Is there a gap in a four-state chain with the moves 02 ↔ 10, 11 ↔ 21 and 23 ↔ 31?

Each site of an infinite chain has the states |0⟩, |1⟩, |2⟩, |3⟩, and H = Σhᵢ, where hᵢ acts on 2 consecutive sites as P₁ + P₂ + P₃ + P₄, with orthogonal projectors on
P₁: 3|02⟩ − |10⟩
P₂: |11⟩ − |21⟩
P₃: 2|23⟩ − |31⟩
P₄: the span of |01⟩, |12⟩
Bound Δ, the infimum of the positive spectrum over all finite defects and domain walls between zero-energy states.

All bounds are rounded outwards (lower ones down, upper ones up).

The moves conserve the counts N(1) + N(2) and N(3). Up to period 3, the repeating patterns on which no term acts are 0, 2, 3, 03, 003, 032 and 033.

Upper bounds. H maps a finite defect in such patterns only to other shapes and positions of it, and any positive level among these is at least Δ. A search of hundreds of defects for low levels gave these examples:
- …000 23 000…, …000 31 000…, …000 103 000… and …000 302 000… form a closed class, which stays in place. On it 10H = [[17,−4,−3,0], [−4,3,0,−3], [−3,0,11,0], [0,−3,0,9]]. Here the lowest level is at most 0.08479, a root of 500x⁴ − 2000x³ + 2580x² − 1160x + 81.
- …333 023 222…, …333 103 222…, …333 031 222… and …333 2303 222… form a closed class, which stays in place. On it 10H = [[17,−3,−4,0], [−3,3,0,−4], [−4,0,12,0], [0,−4,0,8]]. Here the lowest level is at most 0.03268, a root of 250x⁴ − 1000x³ + 1265x² − 530x + 16.
- …333 0232 333… belongs to a closed class of 8 shapes, which stays in place. Here the lowest level is at most 0.01724.
- …0303 1 333… reaches more than 1000 shapes. Keeping 3, 10, 40, 200, 1000 of them, always adding the narrowest neighbour (widths up to 2, 9, 39, 199, 999), and minimizing ⟨H²⟩/⟨H⟩, which ignores zero modes, gives Δ ≤ 0.140, 0.0272, 0.0115, 0.0102, 0.0101.

On 3 sites, h₁+h₂ splits the strings on which it acts into connected classes. Those with the lowest nonzero levels are:
002 010: [[9,−3], [−3,11]]/10, characteristic polynomial 10x² − 20x + 9, eigenvalues (10 − √10)/10, (10 + √10)/10
022 102 110 202 210: [[9,−3,0,0,0], [−3,10,−3,0,0], [0,−3,6,0,−5], [0,0,0,9,−3], [0,0,−5,−3,6]]/10, characteristic polynomial x(2000x⁴ − 8000x³ + 11620x² − 7240x + 1629), eigenvalues 0, 0.597, 0.833, 1.17, 1.40
023 031 103: [[17,−4,−3], [−4,2,0], [−3,0,1]]/10, characteristic polynomial x(25x² − 50x + 7), eigenvalues 0, (5 − 3√2)/5, (5 + 3√2)/5
111 121 211 221: [[2,−1,−1,0], [−1,3,0,0], [−1,0,2,−1], [0,0,−1,1]]/2, characteristic polynomial 8x⁴ − 32x³ + 40x² − 16x + 1, eigenvalues 0.0761, 0.617, 1.38, 1.92
123 131: [[9,−2], [−2,1]]/5, characteristic polynomial 5x² − 10x + 1, eigenvalues (5 − 2√5)/5, (5 + 2√5)/5
223 231 311 321: [[8,−4,0,0], [−4,10,−4,0], [0,−4,7,−5], [0,0,−5,5]]/10, characteristic polynomial x(x − 1)(50x² − 100x + 37), eigenvalues 0, (10 − √26)/10, 1, (10 + √26)/10
232 312: [[4,−2], [−2,6]]/5, characteristic polynomial 5x² − 10x + 4, eigenvalues (5 − √5)/5, (5 + √5)/5

Lower bounds. Let εₘ be the least nonzero level of m consecutive terms with open ends. Terms more than 1 apart commute, so their products are ≥ 0, and ‖h‖ ≤ 1. Squaring the block and adding its translates, as Knabe did, then gives Δ ≥ (mεₘ − 1)/(m − 1), which no length below makes positive. A semidefinite program also looks for a γ for which H² − γH splits into positive m-term pieces and positive distant products, so Δ ≥ γ.
m | largest matrix | εₘ ≥ | in the class of | unknowns in the program | γ | seconds
2 | 5 | 0.0761 | 111 | 5 | fails (≈ −0.63) | 0.04
3 | 11 | 0.0392 | 0223 | 61 | fails (≈ −0.11) | 0.1
4 | 28 | 0.0209 | 02323 | 518 | fails (≈ −0.040) | 0.6
5 | 73 | 0.0100 | 023032 | 4070 | fails (≈ −0.020) | 20

So Δ ≤ 0.0101, and none of these lower bounds is positive.